NeH⁹⁺ at a bond length of 0.16: a two-sided bound from Temple's inequality, with a James–Coolidge function

Electrons 1 and 2 move around two fixed nuclei on the z axis: A, of charge 10, at z = −0.08, and B, of charge 1, at z = 0.08. Electron 1's distances from them are a₁ and b₁, electron 2's are a₂ and b₂, u is the distance between the electrons, and ∇ acts on the coordinates of both. E is the ground-state energy. In atomic units, without the constant Coulomb energy between A and B,
  H = −∇²/2 + V, with V = −10/a₁ − 10/a₂ − 1/b₁ − 1/b₂ + 1/u.
The task is to bound E from both sides, without a basis set. Proved bounds are rounded outwards at each step, starting from unrounded values, and the window comes from the printed bounds.

Use the prolate spheroidal coordinates λ₁ = (a₁ + b₁)/0.16 and μ₁ = (a₁ − b₁)/0.16, let p₁ = λ₁² − μ₁², and likewise for electron 2, so that V = 1/u − 275λ₁/(2p₁) − 275λ₂/(2p₂) + 225μ₁/(2p₁) + 225μ₂/(2p₂). The ground state is unique and positive, so it is a function of λ₁, μ₁, λ₂, μ₂ and u that is symmetric in 1 and 2. With Δ = ∇²,
  |∇λ₁|² = 625(λ₁² − 1)/(4p₁), |∇μ₁|² = 625(1 − μ₁²)/(4p₁), |∇u|² = 2, Δλ₁ = 625λ₁/(2p₁), Δμ₁ = −625μ₁/(2p₁), Δu = 4/u,
  ∇λ₁·∇u = (λ₁(p₁ − λ₂² − μ₂² + 156.25u²) + 2λ₂μ₁μ₂)/(2up₁),
  ∇μ₁·∇u = −(μ₁(−p₁ − λ₂² − μ₂² + 156.25u²) + 2λ₁λ₂μ₂)/(2up₁),
and likewise with 1 and 2 exchanged. The other products of gradients are 0.

Let E₁ be the next level among states of this form. On these states (H − E)(H − E₁) ≥ 0, as no level lies between. For a trial state with mean ⟨H⟩ < E₁ and variance σ² = ⟨H²⟩ − ⟨H⟩², that gives
  ⟨H⟩ − σ²/(E₁ − ⟨H⟩) ≤ E ≤ ⟨H⟩ (Temple's inequality).
E₁ may be replaced by a proved lower bound that is still above ⟨H⟩, but not by a variational estimate, which is too high. So first bound E₁ from below.

Leaving out the repulsion can only lower each level, and leaves sums of two orbital energies. The two orbitals have opposite angular momenta about the axis, and a larger angular momentum costs more. The lowest such state of this form is 1σ², and every other is at least as high as 1σ2σ or 1π².

To bound the orbital energies from below, let T = (k² − ∇²)/2 for one electron, and let −U be its attraction to the nuclei. By the Birman–Schwinger principle, it has as many levels below −k²/2 as kT⁻¹U has eigenvalues above k. For one nucleus of charge Z, that operator's eigenvalues are Z/n, and its eigenfunctions are the Sturmians of shell n, which are hydrogen-like orbitals that all have the exponent k. Keep the shells n ≤ N on each nucleus, and raise its other eigenvalues to Z/(N + 1). The result is the constant 11/(N + 1) plus an operator of finite rank, whose eigenvalues come from the Sturmians' overlaps, such as (1 + kR) exp(−kR) for two 1s Sturmians a distance R apart. Solving for k, separately for each parity in x and y, gives these lower bounds:
  orbital | N = 1 | N = 2 | N = 3
  1σ | −56.61 | −56.08 | −55.87
  2σ | −16.21 | −15.61 | −15.56
  1π | −15.14 | −14.95 | −14.93
Those for N = 3 were verified in interval arithmetic. They give −71.43 for 1σ2σ and −29.86 for 1π², which proves E₁ ≥ −71.43.

Now take ψ = P exp(−S), with P a polynomial and S = α(λ₁ + λ₂) + β(μ₁ + μ₂). Then
  Hψ = (WP + ∇S·∇P − ΔP/2) exp(−S), with W = V + ΔS/2 − |∇S|²/2.
If every term of P has a factor 1 + u/2 or u², the pole 1/u cancels. The variance is the mean square of Hψ/ψ − ⟨H⟩, the deviation of the local energy. The tables of regions show where that is large, but do not steer the search. Each round screens the unused terms in a fixed list of 46, with rough integrals and exponents. It shortlists the three that look best and, at random, up to three that look poorer, optimizes these more accurately, and keeps whichever gives the least σ². From round 4 on, it also keeps the runner-up, not counting near-ties, if that cuts σ² by a further 12% or so. For each state that is kept, P is optimized again after S is rounded. These rounds are only computed, and the last state is then treated rigorously.

Start with S = 0.83(λ₁ + λ₂) + 0.76(μ₁ + μ₂) and P = 1 + u/2.
Then ⟨H⟩ ≈ −105.12 and σ² ≈ 11. Temple's correction is about 11/34 ≈ 0.32.

Round 1. Of five regions, which may overlap, these have the largest shares of the variance:
  region | probability | share of σ² | mean deviation there
  an electron within 0.05 of a nucleus | 17% | 49% | −1
  μ₁μ₂ > 0.4 | 24% | 25% | −0.9
  μ₁μ₂ < −0.4 | 6% | 18% | −2
With the parameters that minimize σ² for each shortlisted term:
  term | its coefficient | ⟨H⟩ | σ²
  (1 + u/2)(λ₁μ₁² + λ₂μ₂²) | 0.017 | −105.13 | 7.14
  (1 + u/2)(λ₁μ₁ + λ₂μ₂) | −0.0056 | −105.11 | 11.1
  u³(λ₁μ₂ + λ₂μ₁) | 0.044 | −105.12 | 11.0
  (1 + u/2)(μ₁² + μ₂²) | 0.024 | −105.14 | 5.55
  (1 + u/2)(λ₁μ₂² + λ₂μ₁²) | 0.0074 | −105.14 | 6.68
  u³(μ₁² + μ₂²) | no gain (meaning under about 1%)
Keep (1 + u/2)(μ₁² + μ₂²). Rounded, S = 0.83(λ₁ + λ₂) + 0.73(μ₁ + μ₂) and P = (1 + u/2)(1 + 0.025(μ₁² + μ₂²)).
Then ⟨H⟩ ≈ −105.14 and σ² ≈ 5.7. Temple's correction is about 5.7/34 ≈ 0.17.

Round 2. Of five regions, which may overlap, these have the largest shares of the variance:
  region | probability | share of σ² | mean deviation there
  u < 0.1 | 11% | 23% | −2.4
  an electron within 0.05 of a nucleus | 17% | 23% | −0.3
  μ₁μ₂ > 0.4 | 24% | 28% | −1.0
With the parameters that minimize σ² for each shortlisted term:
  term | its coefficient | ⟨H⟩ | σ²
  u³ | −0.72 | −105.15 | 3.95
  u² | −0.54 | −105.15 | 1.89
  (1 + u/2)(λ₁²λ₂ + λ₁λ₂²) | no gain
  u²(μ₁² + μ₂²) | −0.12 | −105.14 | 4.96
  u²(λ₁ + λ₂) | −0.061 | −105.15 | 3.69
  (1 + u/2)(λ₁² + λ₂²) | no gain
Keep u². Rounded, S = 0.82(λ₁ + λ₂) + 0.73(μ₁ + μ₂) and P = (1 + u/2)(1 + 0.027(μ₁² + μ₂²)) − 0.6u².
Then ⟨H⟩ ≈ −105.15 and σ² ≈ 1.9. Temple's correction is about 1.9/34 ≈ 0.056.

Round 3. Of five regions, which may overlap, these have the largest shares of the variance:
  region | probability | share of σ² | mean deviation there
  an electron within 0.05 of a nucleus | 17% | 32% | −0.5
  an electron over 0.3 from both nuclei | 9% | 20% | −1.4
  μ₁μ₂ > 0.4 | 25% | 22% | 0.3
With the parameters that minimize σ² for each shortlisted term:
  term | its coefficient | ⟨H⟩ | σ²
  u³ | 0.71 | −105.16 | 1.43
  u²(λ₁²μ₂ + λ₂²μ₁) | no gain
  u⁴ | 0.63 | −105.16 | 1.59
  u²(λ₁ + λ₂) | 0.048 | −105.16 | 1.57
Keep u³. Rounded, S = 0.82(λ₁ + λ₂) + 0.73(μ₁ + μ₂) and P = (1 + u/2)(1 + 0.027(μ₁² + μ₂²)) − 0.9u² + 0.7u³.
Then ⟨H⟩ ≈ −105.16 and σ² ≈ 1.5. Temple's correction is about 1.5/34 ≈ 0.044.

Round 4. Of five regions, which may overlap, these have the largest shares of the variance:
  region | probability | share of σ² | mean deviation there
  u < 0.1 | 11% | 15% | 0.2
  an electron within 0.05 of a nucleus | 17% | 39% | −0.3
  μ₁μ₂ > 0.4 | 25% | 26% | 0.4
With the parameters that minimize σ² for each shortlisted term:
  term | its coefficient | ⟨H⟩ | σ²
  (1 + u/2)(λ₁μ₁ + λ₂μ₂) | 0.0053 | −105.159 | 1.28
  u³(λ₁μ₁ + λ₂μ₂) | no gain
  (1 + u/2)(μ₁³ + μ₂³) | 0.0046 | −105.157 | 1.18
  u²(λ₁μ₁μ₂ + λ₂μ₁μ₂) | no gain
  (1 + u/2)(λ₁λ₂μ₁ + λ₁λ₂μ₂) | 0.00049 | −105.158 | 1.41
  (1 + u/2)(λ₁² + λ₂²) | 0.0020 | −105.159 | 1.29
The table's best two together give σ² ≈ 0.922.
Keep (1 + u/2)(μ₁³ + μ₂³) and (1 + u/2)(λ₁μ₁ + λ₂μ₂). Rounded, S = 0.815(λ₁ + λ₂) + 0.74(μ₁ + μ₂) and P = (1 + u/2)(1 + 0.031(μ₁² + μ₂²) + 0.006(μ₁³ + μ₂³) + 0.008(λ₁μ₁ + λ₂μ₂)) − 0.9u² + 0.7u³.
Then ⟨H⟩ ≈ −105.159 and σ² ≈ 0.94. Temple's correction is about 0.94/34 ≈ 0.028.

Round 5. Of five regions, which may overlap, these have the largest shares of the variance:
  region | probability | share of σ² | mean deviation there
  an electron within 0.05 of a nucleus | 17% | 37% | −0.3
  an electron over 0.3 from both nuclei | 9% | 20% | −0.9
  μ₁μ₂ > 0.4 | 24% | 38% | 0.2
With the parameters that minimize σ² for each shortlisted term:
  term | its coefficient | ⟨H⟩ | σ²
  (1 + u/2)(λ₁² + λ₂²) | 0.0018 | −105.162 | 0.773
  (1 + u/2)(λ₁³ + λ₂³) | 0.00022 | −105.162 | 0.792
  u²(λ₁μ₁μ₂ + λ₂μ₁μ₂) | 0.0047 | −105.160 | 0.913
  u²(λ₁²μ₂ + λ₂²μ₁) | no gain
  (1 + u/2)(λ₁²μ₁ + λ₂²μ₂) | −0.0017 | −105.161 | 0.839
Keep (1 + u/2)(λ₁² + λ₂²). Rounded, S = 0.82(λ₁ + λ₂) + 0.74(μ₁ + μ₂) and P = (1 + u/2)(1 + 0.031(μ₁² + μ₂²) + 0.006(μ₁³ + μ₂³) + 0.009(λ₁μ₁ + λ₂μ₂) + 0.0016(λ₁² + λ₂²)) − 0.9u² + 0.6u³.
Then ⟨H⟩ ≈ −105.162 and σ² ≈ 0.79. Temple's correction is about 0.79/34 ≈ 0.023.

Round 6. With the parameters that minimize σ² for each shortlisted term:
  term | its coefficient | ⟨H⟩ | σ²
  u⁴ | −0.93 | −105.162 | 0.704
  λ₁λ₂(1 + u/2) | −0.0020 | −105.163 | 0.677
  u³(λ₁μ₁ + λ₂μ₂) | no gain
  (1 + u/2)(μ₁²μ₂ + μ₁μ₂²) | no gain
  (1 + u/2)(λ₁²λ₂ + λ₁λ₂²) | −0.00025 | −105.163 | 0.645
Keep (1 + u/2)(λ₁²λ₂ + λ₁λ₂²). Rounded, S = 0.82(λ₁ + λ₂) + 0.74(μ₁ + μ₂) and P = (1 + u/2)(1 + 0.031(μ₁² + μ₂²) + 0.006(μ₁³ + μ₂³) + 0.008(λ₁μ₁ + λ₂μ₂) + 0.0025(λ₁² + λ₂²) − 0.00025(λ₁²λ₂ + λ₁λ₂²)) − 0.9u² + 0.7u³.
Then ⟨H⟩ ≈ −105.163 and σ² ≈ 0.66. Temple's correction is about 0.66/34 ≈ 0.019.

Round 7. Of five regions, which may overlap, these have the largest shares of the variance:
  region | probability | share of σ² | mean deviation there
  u < 0.1 | 11% | 28% | −0.3
  an electron within 0.05 of a nucleus | 17% | 47% | −0.1
  μ₁μ₂ > 0.4 | 24% | 41% | 0.1
With the parameters that minimize σ² for each shortlisted term:
  term | its coefficient | ⟨H⟩ | σ²
  (1 + u/2)(λ₁λ₂μ₁ + λ₁λ₂μ₂) | −0.0012 | −105.164 | 0.579
  u³(μ₁ + μ₂) | no gain
  u²(λ₁μ₁² + λ₂μ₂²) | no gain
  u²(λ₁λ₂μ₁ + λ₁λ₂μ₂) | −0.0042 | −105.163 | 0.615
  u²(λ₁μ₂ + λ₂μ₁) | no gain
One more, within 2% of the best, is left out of the table.
Keep (1 + u/2)(λ₁λ₂μ₁ + λ₁λ₂μ₂). Rounded, S = 0.82(λ₁ + λ₂) + 0.74(μ₁ + μ₂) and P = (1 + u/2)(1 + 0.031(μ₁² + μ₂²) + 0.006(μ₁³ + μ₂³) + 0.01(λ₁μ₁ + λ₂μ₂) + 0.0025(λ₁² + λ₂²) − 0.0004(λ₁²λ₂ + λ₁λ₂²) − 0.0012(λ₁λ₂μ₁ + λ₁λ₂μ₂)) − 0.9u² + 0.7u³.
Then ⟨H⟩ ≈ −105.164 and σ² ≈ 0.60. Temple's correction is about 0.60/34 ≈ 0.018.

Round 8. With the parameters that minimize σ² for each shortlisted term:
  term | its coefficient | ⟨H⟩ | σ²
  (1 + u/2)(μ₁ + μ₂) | 0.046 | −105.164 | 0.540
  u²(λ₁μ₂² + λ₂μ₁²) | −0.0068 | −105.164 | 0.539
  (1 + u/2)(λ₁²μ₁ + λ₂²μ₂) | −0.00045 | −105.164 | 0.572
  u²(μ₁² + μ₂²) | −0.040 | −105.164 | 0.524
One more, within 2% of the best, is left out of the table.
Keep u²(μ₁² + μ₂²). Rounded, S = 0.82(λ₁ + λ₂) + 0.74(μ₁ + μ₂) and P = (1 + u/2)(1 + 0.033(μ₁² + μ₂²) + 0.0065(μ₁³ + μ₂³) + 0.012(λ₁μ₁ + λ₂μ₂) + 0.0026(λ₁² + λ₂²) − 0.0004(λ₁²λ₂ + λ₁λ₂²) − 0.0015(λ₁λ₂μ₁ + λ₁λ₂μ₂)) − 0.9u² + 0.8u³ − 0.04u²(μ₁² + μ₂²).
Then ⟨H⟩ ≈ −105.163 and σ² ≈ 0.54. Temple's correction is about 0.54/34 ≈ 0.016.

Round 9. Of five regions, which may overlap, these have the largest shares of the variance:
  region | probability | share of σ² | mean deviation there
  u < 0.1 | 11% | 30% | −0.1
  an electron within 0.05 of a nucleus | 17% | 45% | within ±0.05
  μ₁μ₂ > 0.4 | 24% | 41% | 0.1
With the parameters that minimize σ² for each shortlisted term:
  term | its coefficient | ⟨H⟩ | σ²
  u²(λ₁μ₂ + λ₂μ₁) | no gain
  u⁴ | −0.76 | −105.164 | 0.478
  λ₁λ₂u² | 0.0088 | −105.164 | 0.495
  u²(λ₁ + λ₂) | 0.032 | −105.163 | 0.504
  (1 + u/2)(μ₁²μ₂ + μ₁μ₂²) | no gain
The table's best two together give σ² ≈ 0.396.
Keep u⁴ and λ₁λ₂u². Rounded, S = 0.819(λ₁ + λ₂) + 0.738(μ₁ + μ₂) and P = (1 + u/2)(1 + 0.033(μ₁² + μ₂²) + 0.0061(μ₁³ + μ₂³) + 0.011(λ₁μ₁ + λ₂μ₂) + 0.00278(λ₁² + λ₂²) − 0.000654(λ₁²λ₂ + λ₁λ₂²) − 0.0017(λ₁λ₂μ₁ + λ₁λ₂μ₂)) − 1.1u² + 1.6u³ − 0.0375u²(μ₁² + μ₂²) − 1.21u⁴ + 0.0146λ₁λ₂u².
Then ⟨H⟩ ≈ −105.164 and σ² ≈ 0.41. Temple's correction is about 0.41/34 ≈ 0.012.

Round 10. With the parameters that minimize σ² for each shortlisted term:
  term | its coefficient | ⟨H⟩ | σ²
  (1 + u/2)(λ₁³ + λ₂³) | no gain
  u³(λ₁ + λ₂) | −0.13 | −105.164 | 0.368
Two more, within 2% of the best, are left out of the table.
Keep u³(λ₁ + λ₂). Rounded, S = 0.819(λ₁ + λ₂) + 0.737(μ₁ + μ₂) and P = (1 + u/2)(1 + 0.033(μ₁² + μ₂²) + 0.006(μ₁³ + μ₂³) + 0.01(λ₁μ₁ + λ₂μ₂) + 0.003(λ₁² + λ₂²) − 0.00077(λ₁²λ₂ + λ₁λ₂²) − 0.0018(λ₁λ₂μ₁ + λ₁λ₂μ₂)) − 1.14u² + 1.7u³ − 0.04u²(μ₁² + μ₂²) − 0.16u⁴ + 0.03λ₁λ₂u² − 0.13u³(λ₁ + λ₂).
Then ⟨H⟩ ≈ −105.164 and σ² ≈ 0.38. Temple's correction is about 0.38/34 ≈ 0.011.

Round 11. Of five regions, which may overlap, these have the largest shares of the variance:
  region | probability | share of σ² | mean deviation there
  u < 0.1 | 11% | 31% | 0.1
  an electron within 0.05 of a nucleus | 17% | 46% | −0.1
  μ₁μ₂ > 0.4 | 24% | 41% | 0.3
With the parameters that minimize σ² for each shortlisted term:
  term | its coefficient | ⟨H⟩ | σ²
  (1 + u/2)(μ₁ + μ₂) | 0.057 | −105.164 | 0.326
  (1 + u/2)(λ₁μ₁μ₂ + λ₂μ₁μ₂) | −0.00088 | −105.164 | 0.350
  μ₁μ₂(1 + u/2) | −0.0037 | −105.164 | 0.347
  (1 + u/2)(λ₁³ + λ₂³) | 0.00012 | −105.164 | 0.362
  μ₁μ₂u² | −0.040 | −105.164 | 0.356
Keep (1 + u/2)(μ₁ + μ₂). Rounded, S = 0.82(λ₁ + λ₂) + 0.8(μ₁ + μ₂) and P = (1 + u/2)(1 + 0.034(μ₁² + μ₂²) + 0.007(μ₁³ + μ₂³) + 0.011(λ₁μ₁ + λ₂μ₂) + 0.0033(λ₁² + λ₂²) − 0.00078(λ₁²λ₂ + λ₁λ₂²) − 0.002(λ₁λ₂μ₁ + λ₁λ₂μ₂) + 0.061(μ₁ + μ₂)) − 1.1u² + 1.6u³ − 0.04u²(μ₁² + μ₂²) − 0.2u⁴ + 0.029λ₁λ₂u² − 0.12u³(λ₁ + λ₂).
Then ⟨H⟩ ≈ −105.164 and σ² ≈ 0.34. Temple's correction is about 0.34/34 ≈ 0.010.
One more round still finds a gain, but only 11 rounds were planned, so stop here.

For the last state kept, Neumann's expansion of 1/u reduces the integrals to one dimension, where they were enclosed in interval arithmetic. One term of (Hψ)² has a factor 1/u², which that expansion can't treat. It is the square of a vector's component along the line between the electrons, and where they are close it was bounded by the whole vector's square, which adds a little to the variance. The result is ⟨H⟩ ≈ −105.16392 and σ² ≤ 0.341. Temple's correction is at most 0.341/33.7 ≤ 0.0102, which proves −105.1742 ≤ E ≤ −105.1639, a window of 0.010.